A strict-correlation bound on the ground state of six electrons hopping on 8 sites in a row

A finite lattice model has six spin-½ electrons, at most two per site. The sites are at A 0, B 1, C 2, D 3, E 4, F 5, G 6, H 7. The softened Coulomb pair energy 500/√(r² + 9) is rounded to w = 158, 139, 118, 100, 86, 75, 66 at distances r = 1, 2, 3, 4, 5, 6, 7. A pair on one site has w = 167. An attraction −w to each of A, D and G (−167 on the site itself) gives the rounded site energies v = A −360, B −383, C −397, D −403, E −397, F −383, G −360, H −324. With n_i counting the particles on site i, the Hamiltonian is Ĥ = T + Σ v_i n_i + W, where W is the total repulsion and T hops with amplitude −t = −8 along the bonds AB, BC, CD, DE, EF, FG, GH. E₀ is its lowest eigenvalue.

Bounds are rounded outwards (lower ones down, upper ones up). Gaps come from the printed numbers.

The pair energies are
    A   B   C   D   E   F   G   H
A 167 158 139 118 100  86  75  66
B     167 158 139 118 100  86  75
C         167 158 139 118 100  86
D             167 158 139 118 100
E                 167 158 139 118
F                     167 158 139
G                         167 158
H                             167

Upper bounds. Without hopping, the best configuration (list of occupied sites) is AADEHH, with repulsion 1628 and site energy −2168, so E₀ ≤ −540. A trial vector from diagonalizing 3136 states of least |S_z| gives E₀ ≤ −574.98, with ⟨n⟩ = A 1.84, B 0.20, C 0.39, D 0.77, E 0.65, F 0.17, G 0.43, H 1.55. Gaps are relative to the 34.98 that hopping gains.

Lower bounds. For any potential u, Ĥ = (T + Σ (v_i + u_i) n_i) + (W − Σ u_i n_i). The first part describes free fermions, and is at least the sum of its lowest filled levels, which are rounded down here. The second is classical, and is at least its minimum over the 784 configurations.
1. Take u = 0. The filled levels sum to −2·412.60 − 2·400.92 − 2·392.76 = −2412.56. The classical minimum is 1614, at AABFHH (tied with AACGHH). So E₀ ≥ −798.56 (gap 639%).
2. Take u = −v, which leaves bare hopping. The filled levels sum to −2·15.04 − 2·12.26 − 2·8.00 = −70.60. The classical minimum is 1628 − 2168 = −540, at AADEHH. So E₀ ≥ −610.60 (gap 102%).
3. Take the mean field of the trial occupations, Σ_{j≠i} w_ij ⟨n_j⟩ + 83.5⟨n_i⟩, rounded and shifted: u = (0, 179, 184, 159, 163, 188, 139, 1). The filled levels sum to −2·360.42 − 2·323.63 − 2·250.10 = −1868.30. The classical minimum is 1874 − 1057 = 817, at BBCFFG. So E₀ ≥ −1051.30 (gap 1362%).
4. Maximize over u, which is Kohn–Sham theory with the strictly correlated functional, and round: u = (26.2, 70.8, 85.8, 92.6, 84.4, 74.8, 45.8, 0). The filled levels sum to −2·336.75 − 2·329.58 − 2·324.57 = −1981.80. The classical minimum is 1667 − 268.4 = 1398.6, at AACEGH (tied with AADDGH, AADEHH, ABBFFH, ABBFGH and ABCFGH). So E₀ ≥ −583.20 (gap 23%).

Before u is rounded, mixtures of the free ground states and of the classical minima share one density, A 1.78, B 0.30, C 0.42, D 0.63, E 0.65, F 0.27, G 0.59, H 1.36 (uncertified). The determinant of the filled levels is itself a trial state, with energy at most −566.2. The gap of 8.22 has two sources: the trial vector lies 3.33 above step 4's sum of levels and 4.89 above its classical minimum. Eight of the vector's likeliest configurations are
configuration | repulsion W | Σu | W − Σu above its minimum | probability
AADEHH | 1628 | 229.4 | 0 | 0.161
AACEHH | 1623 | 222.6 | 1.8 | 0.106
AADEGH | 1676 | 275.2 | 2.2 | 0.092
AACEGH | 1667 | 268.4 | 0 | 0.077
AADDHH | 1637 | 237.6 | 0.8 | 0.076
AADDGH | 1682 | 283.4 | 0 | 0.050
AACDHH | 1642 | 230.8 | 12.6 | 0.037
AADFHH | 1623 | 219.8 | 4.6 | 0.031

Changing the hopping, with u optimized anew and each gap relative to that hopping's gain:
t | E₀ ≥, with u = 0 | E₀ ≥, best u | E₀ ≤ | gap
3 | −782.6 | −552.10 | −548.46 | 43%
8 | −798.6 | −583.20 | −574.98 | 23%
10 | −808.6 | −597.28 | −587.49 | 21%
30 | −951.8 | −754.00 | −734.81 | 9.9%
100 | −1547.2 | −1348.13 | −1323.51 | 3.1%
300 | −3303.8 | −3099.43 | −3073.29 | 1.0%